Certified bond orders and charges of a C₁₀H₁₀ dianion with one hexagon in the Hubbard model

The neutral parent is C₁₀H₁₀, with the SMILES [CH2]C([CH2])=Cc1ccccc1. Its 10 carbons, numbered in that order, have one π orbital each, and the 10 bonds are 1–2–3, 4–5–…–10, 2–4 and 5–10. The Hamiltonian is H = −t Σ hᵢⱼ + U Σ nᵢ↑nᵢ↓, where hᵢⱼ = Σσ (c†ᵢσ cⱼσ + h.c.) hops along a bond. Here t = 1 and U = 6, so energies are in units of t.

Consider the lowest state of this finite lattice model with 12 π electrons and total spin S = Sᶻ = 0, or the equal mixture if there are several. We bound its expectation values of 12 local operators X, such as h₆₇, n₂, n₇↑n₇↓ and S₆·S₇. A bond's order is ⟨hᵢⱼ⟩/2.

Bounds are rounded outwards (lower ones down, upper ones up, after a tiny safety margin that can shift even round values). Ratios and percentages come from the printed numbers.

The Hückel levels are ±2.175, ±1.732, ±1.126, ±1 and 0 (twice), so 12 free electrons close a shell below a gap of 1.000. A Lanczos vector of spin 0 over 44,100 determinants shows that the lowest singlet has ⟨H⟩ ≤ 5.4574, against 6.9989 for the best determinant found, a correlation energy of 1.5415. So that singlet's ⟨X⟩ lies between the least and greatest values over all moments that obey its ceiling on ⟨H⟩, make ⟨A†B⟩ a positive semidefinite matrix, and have ⟨A†Z⟩ = 0 for Z = Σnᵢ − 12 and the total Sᶻ and S⁺. They are also invariant under spin rotations and the four permutations of the atoms that preserve H. A and B run over 1, cᵢσ, nᵢ, nᵢ↑nᵢ↓, cᵢ↑cᵢ↓ and the spins Sᵢ and the families below, together with adjoints, spin-rotated images and i ↔ j.

level | added | moments | ⟨H⟩ ≥ | room under the ceiling | room/correlation energy | seconds for all X
1 | nᵢ↓cᵢ↑ on the 10 atoms | 258 | 3.8386 | 1.6188 | 105% | 3.0
2 | Sᶻᵢcⱼ↑ + S⁻ᵢcⱼ↓ on the 10 bonds; Sᶻᵢcₖ↑ + S⁻ᵢcₖ↓ on the 12 pairs i, k two bonds apart | 892 | 4.8900 | 0.5674 | 37% | 28
3 | Sᵢ×Sⱼ on the 10 bonds; c†ᵢσ cⱼσ′ and cᵢσ cⱼσ′ on the 10 bonds; nᵢcⱼ↑ on the 10 bonds; S⁺ᵢcⱼ↓ on the 10 bonds | 1627 | 4.9733 | 0.4841 | 31% | 140
4 | stationarity conditions, ⟨[H, A†B]⟩ = 0, true of any eigenstate, for A and B of the form cᵢ↑ or nᵢ↓cᵢ↑ | 1682 | 4.9787 | 0.4787 | 31% | 160

Each end of each interval on ⟨X⟩ has its own verified certificate.

X | free electrons | level 1 | level 2 | level 3 | level 4 | symmetry-averaged trial state
h₁₂ | 1.219 | [−0.20, 1.42] | [0.29, 1.30] | [0.342, 1.277] | [0.418, 1.102] | 0.969
h₂₄ | 0.972 | [−0.81, 1.81] | [−0.09, 1.48] | [0.035, 1.433] | [0.113, 1.211] | 0.663
h₄₅ | 1.100 | [−0.81, 1.86] | [−0.02, 1.54] | [0.061, 1.496] | [0.113, 1.239] | 1.020
h₅₆ | 1.100 | [−0.27, 1.40] | [0.26, 1.23] | [0.321, 1.200] | [0.366, 1.087] | 0.660
h₆₇ | 1.394 | [−0.14, 1.68] | [0.35, 1.44] | [0.419, 1.404] | [0.457, 1.201] | 1.045
h₆₇ − h₅₆ | 0.294 | [−1.22, 1.59] | [−0.67, 0.94] | [−0.598, 0.868] | [−0.498, 0.717] | 0.385
n₂ | 1.000 | [0.63, 1.91] | [0.86, 1.71] | [0.887, 1.672] | [1.010, 1.485] | 1.320
n₇ | 1.000 | [0.84, 1.75] | [0.94, 1.51] | [0.955, 1.480] | [1.027, 1.398] | 1.124
n₂↑n₂↓ | 0.250 | [−0.01, 0.91] | [0.02, 0.72] | [0.027, 0.684] | [0.078, 0.518] | 0.363
n₇↑n₇↓ | 0.250 | [0.00, 0.75] | [0.03, 0.52] | [0.045, 0.492] | [0.081, 0.427] | 0.176
S₂·S₄ | −0.089 | [−0.75, 0.75] | [−0.58, 0.19] | [−0.542, 0.163] | [−0.504, 0.157] | −0.074
S₆·S₇ | −0.182 | [−0.73, 0.73] | [−0.58, 0.12] | [−0.548, 0.093] | [−0.522, 0.089] | −0.393

Level 4 proves that atom 2 has a negative π charge and that atom 7 has a negative π charge. No level proves that bond 6–7 has a higher order than 5–6, that the interaction lowers ⟨n₇↑n₇↓⟩ or that the interaction lowers ⟨S₆·S₇⟩, as in the trial state. Subtracting level 4's intervals of h₆₇ and h₅₆ would give [−0.630, 0.835], 1.21 times as wide as bounding the difference itself. Stationarity narrows the intervals by 5% for S₆·S₇ up to 39% for n₂.

A worse trial state raises the ceiling. At level 3 the interval for h₅₆ then grows like this:

ceiling raised by | room | interval | width/√room
0 | 0.4841 | [0.321, 1.200] | 1.3
0.5 | 0.9841 | [0.055, 1.315] | 1.3
1 | 1.4841 | [−0.192, 1.375] | 1.3
7 | 7.4841 | [−1.401, 1.415] | 1.0

From the first row to the third, the width goes as the room to the power 0.52, near the ½ expected if the least energy at fixed ⟨X⟩ is quadratic in ⟨X⟩.